The ground-state spin of Ni₇Fe₇ as a ring of 14 with second-neighbour bonds

Sites 1, 3, 5, 7, 9, 11, 13 are Ni²⁺ (s = 1); sites 2, 4, 6, 8, 10, 12, 14 are Fe³⁺ (s = 5/2). H = Σ J Sᵢ·Sⱼ over 28 bonds (model values, cm⁻¹):
J = 40 on 1–2, 1–14, 2–3, 3–4, 4–5, 5–6, 6–7, 7–8, 8–9, 9–10, 10–11, 11–12, 12–13, 13–14
J = 30 on 2–4, 2–14, 4–6, 6–8, 8–10, 10–12, 12–14
J = 4 on 1–3, 1–13, 3–5, 5–7, 7–9, 9–11, 11–13
Without diagonalizing, which total spin from 1/2 to 49/2 has the least energy E(S)? M is the total Sᶻ.

Bounds are rounded outwards (lower ones down, upper ones up). Differences and the percentage come from the printed bounds.

Lieb–Mattis fails on the loop 1–2–3–1, with its 3 antiferromagnetic bonds. A best collinear state turns 2, 3, 6, 7, 10, 13 down and frustrates 1–14, 2–3, 4–5, 6–7, 8–9, 9–11, 11–12, 12–14, for an energy −2740.5 + 2×791.5 = −1157.5 and |M| = 7/2. Others tie with it at |M| = 3/2. A matrix-product state certifies E(1/2) ≤ −1860.5. Any sector with a lower bound above that is out.

Split H − 145M into solvable pieces and their symmetry images, whose minima add up to a lower bound. S(A) sums the spins on the sites A, and a ⊗ b → c gives the sizes of two spins and of their sum. M′ is a piece's own M:
  6 S₂·S(1,3) − 15M′ is least at 5/2 ⊗ 2 → 3/2: 6×(−5.5) − 15×(3/2) = −55.5 [7 images]
  2 S(1,2,3)² − 10M′ is least at spin 3/2: 2×3.75 − 10×(3/2) = −7.5 [7 images]
  15 S(1,2,14)² − 60M′ is least at spin 1: 15×2 − 60×1 = −30 [7 images]
Bonds in several pieces get their full J: 30 + 6 + 4 = 40 on 1–2 (and bonds equivalent by symmetry). The pieces' fields total 60 + 2×15 + 2×10 = 110 on 1, 3, 5, 7, 9, 11, 13; 2×60 + 15 + 10 = 145 on 2, 4, 6, 8, 10, 12, 14. The field missing on single spins costs at most 7×35×1 = 245. Subtract the squares' s(s+1) terms, 2226. The sum is −7×55.5 − 7×7.5 − 7×30 − 245 − 2226 = −3122, so at M = S, E(S) ≥ −3122 + 145S. That reaches −1860.5 at S ≈ 8.70, and excludes S ≥ 19/2.

A moment bound minimizes ⟨H⟩ requiring only ⟨O†O⟩ ≥ 0 for spin polynomials O of a given degree (at degree 3, scalars and vectors on connected sites), and that S² acts as S(S+1) in the moments used. Optimality adds two facts about a sector's lowest state: ⟨[H, Sᵢ·Sⱼ×Sₖ]⟩ = 0, and ⟨[O, [H, O]]⟩ ≥ 0 for O = Σ c Sᵢ·Sⱼ. Certified bounds on E(S) (costs are for S = 1/2), with a dash where one wasn't run:
S | multiplets | degree 1 (10 moments, <0.1 s) ≥ | degree 2 (344, 0.5 s) ≥ | + optimality (344, 0.8 s) ≥ | + degree 3 (1971, 8 s) ≥ | trial ≤
1/2 | 1,752,282 | −2238.9 | −1916.4 | −1908.3 | −1880.6 | −1860.5
3/2 | 3,321,682 | −2228.6 | −1906.3 | −1897.3 | −1868.7 | −1842.2
5/2 | 4,555,513 | −2211.2 | −1884.6 | −1874.3 | −1844.7 | –
7/2 | 5,354,863 | −2186.2 | −1848.3 | – | – | –
9/2 | 5,686,681 | −2148.3 | −1795.9 | – | – | –
11/2 | 5,582,500 | −2095.8 | −1727.0 | – | – | –
13/2 | 5,125,288 | −2028.2 | −1641.0 | – | – | –
15/2 | 4,428,606 | −1945.1 | −1538.3 | – | – | –
17/2 | 3,613,512 | −1846.2 | – | – | – | –
The spins not listed are already excluded.

Degree 1 removes S = 17/2; degree 2 removes S = 7/2 to 15/2; optimality removes none; degree 3 removes S = 5/2. E(1/2) is enclosed to 20.1 cm⁻¹ (1.1% of 1860.5). The bounds don't decide between S = 1/2 and 3/2. The trial energy for S = 3/2 is 18.3 cm⁻¹ above that for 1/2, and E(3/2) is enclosed to 26.5.

Uncertified, symmetrized ⟨Sᵢ·Sⱼ⟩ at S = 1/2 in the last relaxation (trial state in brackets), for one bond of each symmetry class: −1.25 (−1.23) on 1–2, −0.26 (−0.28) on 1–3, −5.60 (−5.55) on 2–4.